TM gap above band 7 of a hexagonal photonic crystal of round holes, with plane group p6mm

Light in the plane of an infinite crystal obeys −∇²E = (2πν)² εE, for the field perpendicular to the plane, where ν is 1 over the vacuum wavelength. The cell is spanned by two unit vectors 120° apart. With centres in fractional coordinates, ε = 1 in a disc of radius 0.4 centred at (0, 0); and ε = 12 elsewhere. Bound max ν₇(k) and min ν₈(k) over the Brillouin zone.

Bounds, including that on |k|, are rounded outwards (lower ones down, upper ones up). So are the percentages that bound gap/midgap, which come from the printed bounds on ν.

Wave vectors are listed in the reciprocal basis, so exp(2πi G·r) is periodic for integers G = (h, j), and |G|² = (4/3)[h² + hj + j²]. The discs fill f = π×0.4²/(√3/2) ≈ 0.58042 of the cell. So ε has mean 5.615 and Fourier coefficients (−11) × f F S, where F = 2J₁(x)/x at x = 2π|G| × radius, and S is the mean of exp(−2πi G·r) over the centres. These are the first few, with each entry calculated from unrounded values:

G | G² | x | F | S | coefficient
(1, 0) | 4/3 | 2.90 | 0.258 | 1 | −1.649
(1, 1) | 4 | 5.03 | −0.131 | 1 | 0.839
(2, 0) | 16/3 | 5.80 | −0.107 | 1 | 0.683
(2, 1) | 28/3 | 7.68 | 0.046 | 1 | −0.294
(3, 0) | 12 | 8.71 | 0.062 | 1 | −0.395
(2, 2) | 16 | 10.05 | 0.006 | 1 | −0.038
(3, 1) | 52/3 | 10.46 | −0.013 | 1 | 0.086

Write [g] for a function's matrix in the kept plane waves. Ritz's method, with [ε], gives upper bounds. By Cauchy–Schwarz, multiplication by a positive g is at least the operator that is [1/g]⁻¹ on those waves and 0 on the rest. Apply that to g = c − ε, with a constant c > 12. The omitted waves then decouple and see ε = c. So replacing [ε] by c − [1/g]⁻¹ gives lower bounds, so long as each omitted wave has |k + G|² ≥ cν².

Symmetry and time reversal leave 1/12 of the zone, a triangle with corners Γ = (0, 0), M = (1/2, 0) and K = (1/3, 1/3). There |k| ≤ 0.667, so c = (least omitted |G| − 0.667)²/0.81², rounded down, serves up to ν = 0.81. Where a coarse search puts the edges:

waves | next G² | c | ν₇ at (5/24, 1/12) | ν₈ at (1/4, 1/4) | time
13 | 16/3 | 4.11 | ≤ 0.799, no lower bound | ≤ 0.865, no lower bound | 6 ms
43 | 52/3 | 18.6 | [0.634, 0.660] | [0.672, 0.707] | 14 ms
121 | 48 | 59.7 | [0.6533, 0.6562] | [0.6974, 0.7006] | 51 ms
349 | 388/3 | 174 | [0.65524, 0.65578] | [0.69943, 0.69997] | 0.6 s

With 349 waves, the symmetry points and corners have:

k | vacuum ν² | ν₇ | ν₈
Γ | 0, 4/3 (×6), 4 (×6) | [0.632, 0.633] | [0.757, 0.759]
M | 1/3 (×2), 1 (×2), 7/3 (×4) | [0.640, 0.642] | [0.699, 0.701]
K | 4/9 (×3), 16/9 (×3), 28/9 (×6) | [0.628, 0.630] | [0.699, 0.701]

The quadratic form is convex in k. So on a triangle, the top Ritz value in the centre's seven lowest states is greatest at a corner, and bounds ν₇ from above. Five triangles give ν₇ ≤ 0.6656:

corners | its ν there
Γ, (1/4, 0), (1/12, 1/12) | 0.6354, 0.6645, 0.6463
(1/12, 1/12), (1/4, 0), (1/6, 1/6) | 0.6503, 0.6580, 0.6607
(1/6, 1/6), (1/3, 1/12), K | 0.6656, 0.6524, 0.6382
(1/4, 0), M, (1/6, 1/6) | 0.6643, 0.6527, 0.6635
(1/3, 1/12), M, K | 0.6509, 0.6505, 0.6418

For ν₈, take the lower-bound form, replace it by its tangent in k at the centre, and add a large penalty, of rank seven, on its own seven lowest states there. The least eigenvalue is then at most ν₈², and concave in k, so it's least at a corner. Five triangles give ν₈ ≥ 0.6856:

corners | its ν there
Γ, (1/4, 0), (1/6, 1/6) | 0.7482, 0.7038, 0.6915
(1/6, 1/6), (1/3, 1/12), K | 0.6920, 0.6969, 0.6857
(1/4, 0), (1/3, 1/12), (1/6, 1/6) | 0.7044, 0.6966, 0.6990
(1/4, 0), M, (1/3, 1/12) | 0.6961, 0.6913, 0.7003
(1/3, 1/12), M, K | 0.6978, 0.6891, 0.6856

Now bisect the worst cell repeatedly, each half keeping its parent's bound if that is better.

triangles | max ν₇ ≤ | min ν₈ ≥ | gap/midgap ≥ | time
1 + 1 | 0.7244 | 0.6644 | not proved | 0.1 s
5 + 5 | 0.6656 | 0.6856 | 2.9% | 0.7 s
20 + 20 | 0.6588 | 0.6966 | 5.5% | 3.0 s
80 + 80 | 0.6560 | 0.6988 | 6.3% | 11 s
240 + 240 | 0.6560 | 0.6991 | 6.3% | 29 s

So 0.6560 < ν < 0.6991 has no TM mode. Conversely ν₇ ≥ 0.6553 at (1/4, 1/32) and ν₈ ≤ 0.69997 at (1/4, 1/4), which encloses both edges and limits the ratio to 6.6%. Before rounding, the cutoff's uncertainty in those two levels makes up 76% of the enclosures' combined width. The Ritz states of ν₇ at (1/4, 1/32) and ν₈ at M hold 94% and 92% of their electric energy where ε = 12.

With 151 waves and other sizes:

radius | max ν₇ | min ν₈
0.34 | [0.592, 0.595] | [0.562, 0.566]
0.38 | [0.624, 0.628] | [0.640, 0.646]
0.42 | [0.693, 0.700] | [0.731, 0.737]
0.46 | [0.810, 0.820] | [0.813, 0.821]